Casimir bounds for Fe₁₀ as a polyhedron of 12 triangles and 2 quadrilaterals

Sites 1, 3, 5, 7, 9, 10 are Fe³⁺ (s = 5/2); sites 2, 4, 6, 8 are Fe²⁺ (s = 2). H = Σ J Sᵢ·Sⱼ over 22 bonds (model values, cm⁻¹):
J = 20 on 1–2, 2–3, 2–5, 3–4, 3–6, 4–5, 4–7, 4–9, 5–6, 6–7, 6–9, 7–8, 8–9, 8–10
J = 10 on 1–3, 1–5, 3–7, 5–9, 7–10, 9–10
J = −2 on 2–6, 6–8
Bound E₀, the lowest of its 2.9×10⁷ energies, by splitting H into solvable pieces.

Bounds, including those in the coupled state's steps, are rounded outwards (lower ones down, upper ones up). Gaps, the slack and its shares come from the printed numbers.

If H is a sum of pieces, E₀ is at least the sum of their lowest eigenvalues. S(A) sums the spins on the sites A, so S(A)² = Σ s(s+1) + 2Σ Sᵢ·Sⱼ. Two such spins of sizes a and b, coupled to c (written a ⊗ b → c), have S(A)·S(B) = [c(c+1) − a(a+1) − b(b+1)]/2. Images are under the 4 symmetries generated by (3 5)(7 9) and (1 10)(2 8)(3 7)(5 9).

Minimizing each bond, E₀ ≥ −14×20×2×(5/2 + 1) − 6×10×(5/2)×(5/2 + 1) − 2×2×2×2 = −2501. That would need S₃·S(1,2,4,6,7) = −2×8.75 − 3×7 = −38.5, below its minimum −30.

A star is a site with some of its neighbours. A linear program shares the couplings among stars:
  5 S₃·S(1,2,4,6,7) ≥ −5×(5/2)×(11 + 1) = −150; likewise S₅·S(1,2,4,6,9), S₇·S(3,4,6,8,10) and S₉·S(4,5,6,8,10)
  15 S₄·S(3,5,7,9) ≥ −15×2×(10 + 1) = −330
  15 S₆·S(3,5,7,9) ≥ −15×2×(10 + 1) = −330
  5 S₁·S(2,3,5) ≥ −5×(5/2)×(7 + 1) = −100; likewise S₁₀·S(7,8,9)
  15 S₂·S(1,3,5) ≥ −15×2×(15/2 + 1) = −255; likewise S₈·S(7,9,10)
  −2 S₂·S₆ ≥ −2×2×2 = −8; likewise S₆·S₈
Pairs in several pieces get their full J: 15 + 5 = 20 on 1–2, 2–3, 3–4, 3–6; 2×5 = 10 on 1–3, 3–7 (and pairs equivalent by symmetry). So E₀ ≥ −4×150 − 330 − 330 − 2×100 − 2×255 − 2×8 = −1986. No weights do better: ⟨Sᵢ·Sⱼ⟩ = −7 on 1–2, 8–10; −6.5 on 1–3, 1–5, 7–10, 9–10; −5 on 2–3, 2–5, 7–8, 8–9; 4 on 2–6, 6–8; −5.5 on 3–4, 3–6, 4–5, 4–7, 4–9, 5–6, 6–7, 6–9; −7.5 on 3–7, 5–9 obeys all such inequalities at this energy. But it makes S(1,2,3)² = 23.5 + 2×(−7 − 6.5 − 5) = −13.5, below its minimum 0.

Adding triangles:
  20 S₄·S(3,5,7,9) ≥ −20×2×(10 + 1) = −440
  10 S₆·S(3,5,7,9) ≥ −10×2×(10 + 1) = −220
  5 S(1,2,3)² ≥ 0; likewise S(1,2,5)², S(7,8,10)² and S(8,9,10)²
  10 S₂·S(3,5) ≥ −10×2×(5 + 1) = −120; likewise S₈·S(7,9)
  5 S(3,6,7)² ≥ 0; likewise S(5,6,9)²
  −2 S₂·S₆ ≥ −2×2×2 = −8; likewise S₆·S₈
Pairs in several pieces get their full J: 2×10 = 20 on 1–2, 2–3, 3–6 (and pairs equivalent by symmetry). Subtract the squares' s(s+1) terms, 30×6 + 60×8.75 = 705. So E₀ ≥ −440 − 220 − 2×120 − 2×8 − 705 = −1621. Bicliques such as S(3,5)·S(1,2,4,6) gain nothing.

S(A)², S(B)² and S(A)·S(B) commute, so mixed pieces are solvable too, bonded or not:
  20 S₄·S(3,5,7,9) + 2 S(3,5,7,9)² is least at 2 ⊗ 10 → 8: 20×(−22) + 2×110 = −220
  20 S₆·S(3,5,7,9) + 2 S(3,5,7,9)² is least at 2 ⊗ 10 → 8: 20×(−22) + 2×110 = −220
  20 S₂·S(1,3,5) + 5 S(1,3,5)² is least at 2 ⊗ 7/2 → 3/2: 20×(−9) + 5×15.75 = −101.25 [2 images]
  −8 S(3,7)·S(5,9) + S(3,7)² + S(5,9)² is least at 5 ⊗ 5 → 10: −8×25 + 30 + 30 = −140
  −2 S₂·S₆ ≥ −2×2×2 = −8; likewise S₆·S₈
  −10 S₃·S₅ ≥ −10×(5/2)×(5/2) = −62.5; likewise S₇·S₉
Pairs in several pieces get their full J: 10 + 2×4 − 8 − 10 = 0 on 3–5; 2×4 + 2 = 10 on 3–7; 2×4 − 8 = 0 on 3–9 (and pairs equivalent by symmetry). Subtract the squares' s(s+1) terms, 50×8.75 = 437.5. So E₀ ≥ −220 − 220 − 2×101.25 − 140 − 2×8 − 2×62.5 − 437.5 = −1361.

Any state's mean energy bounds E₀ from above. A collinear state with 3, 5, 7, 9 down frustrates 1–2, 3–7, 5–9, 8–10 and gives −12×100 − 4×62.5 − 2×8 + 2×62.5 + 2×100 = −1141. In a coupled state Sᵢ acts as gᵢS(A) (projection theorem), with g = 1 at first. Joining A to B adds the energy K times the product S(A)·S(B), where K = Σ J gᵢgⱼ over the bonds between them:
  Align S(2,10) to 9/2: g = 4/9 for s = 2 and 5/9 for s = 5/2.
  Align S(3,5) to 5: g = 1/2.
  Align S(4,6) to 4: g = 1/2.
  Align S(7,9) to 5: g = 1/2.
  S₁ with S(2,10), 5/2 ⊗ 9/2 → 5: product (30 − 8.75 − 24.75)/2 = −1.75, K = 20×(4/9) = 80/9, energy −140/9; g scales by (8.75 − 1.75)/30 = 7/30 and 23/30.
  S(1,2,10) with S(4,6), 5 ⊗ 4 → 9: product (90 − 30 − 20)/2 = 20, K = −2×(46/135)×(1/2) = −46/135, energy −184/27; g scales by (30 + 20)/90 = 5/9 and 4/9.
  S(1,2,4,6,10) with S(3,5), 9 ⊗ 5 → 4: product (20 − 90 − 30)/2 = −50, K = 2×10×(7/54)×(1/2) + 2×20×(46/243)×(1/2) + 4×20×(2/9)×(1/2) = 3395/243, energy < −698.55; g scales by (90 − 50)/20 = 2 and −1.
  S(1…6,10) with S₈, 4 ⊗ 2 → 6: product (42 − 20 − 6)/2 = 8, K = −2×(4/9) + 20×(115/243) = 2084/243, energy 16672/243; g scales by (20 + 8)/42 = 2/3 and 1/3.
  S(1…6,8,10) with S(7,9), 6 ⊗ 5 → 1: product (2 − 42 − 30)/2 = −35, K = 2×10×(−1/3)×(1/2) + 4×20×(8/27)×(1/2) + 2×20×(1/3)×(1/2) + 2×10×(230/729)×(1/2) = 13370/729, energy < −641.90.
So E₀ ≤ −140/9 − 184/27 − 698.55 + 16672/243 − 641.90 < −1294.2, with S = 1.

method | certified E₀ | relative gap to −1332.2
22 bonds | ≥ −2501.0 | 88%
+ 202 stars | ≥ −1986.0 | 49%
+ 12 triangles | ≥ −1621.0 | 22%
+ 41 bicliques | ≥ −1621.0 | 22%
9 pieces as above | ≥ −1361.0 | 2.2%
best mixed pieces found (0.8 s) | ≥ −1359.0 | 2.0%
SDP, ⟨O†O⟩ ≥ 0 for O linear in the spins (18 moments, <0.1 s) | ≥ −1682.9 | 26%
SDP, O quadratic (336 moments, 0.2 s) | ≥ −1341.2 | 0.68%
collinear | ≤ −1141.0 | 14%
coupled | ≤ −1294.2 | 2.9%
matrix-product state (80 multiplets kept, S = 1, 2 s) | ≤ −1332.2 | 0

Uncertified ⟨Sᵢ·Sⱼ⟩, averaged over images, in the matrix-product state (coupled state in brackets): 0.26 (1.50) on 1–2, −4.64 (−4.38) on 1–3, −4.98 (−5.28) on 2–3, 3.23 (3.48) on 2–6, −5.37 (−5.37) on 3–4, −5.36 (−5.37) on 3–6, 5.63 (5.83) on 3–7. The last split's slack, −1332.2 + 1361 = 28.8, divides among its pieces by how far their means in that state (from unrounded correlations) exceed their minima:
piece | mean | minimum | share with images
20 S₂·S(1,3,5) + 5 S(1,3,5)² | −93.1 | −101.25 | 57%
−8 S(3,7)·S(5,9) + S(3,7)² + S(5,9)² | −132.6 | −140 | 26%
−2 S₂·S₆ | −6.46 | −8 | 11%
20 S₆·S(3,5,7,9) + 2 S(3,5,7,9)² | −219.0 | −220 | 3%
20 S₄·S(3,5,7,9) + 2 S(3,5,7,9)² | −219.16 | −220 | 3%
−10 S₃·S₅ | −62.499 | −62.5 | <0.5%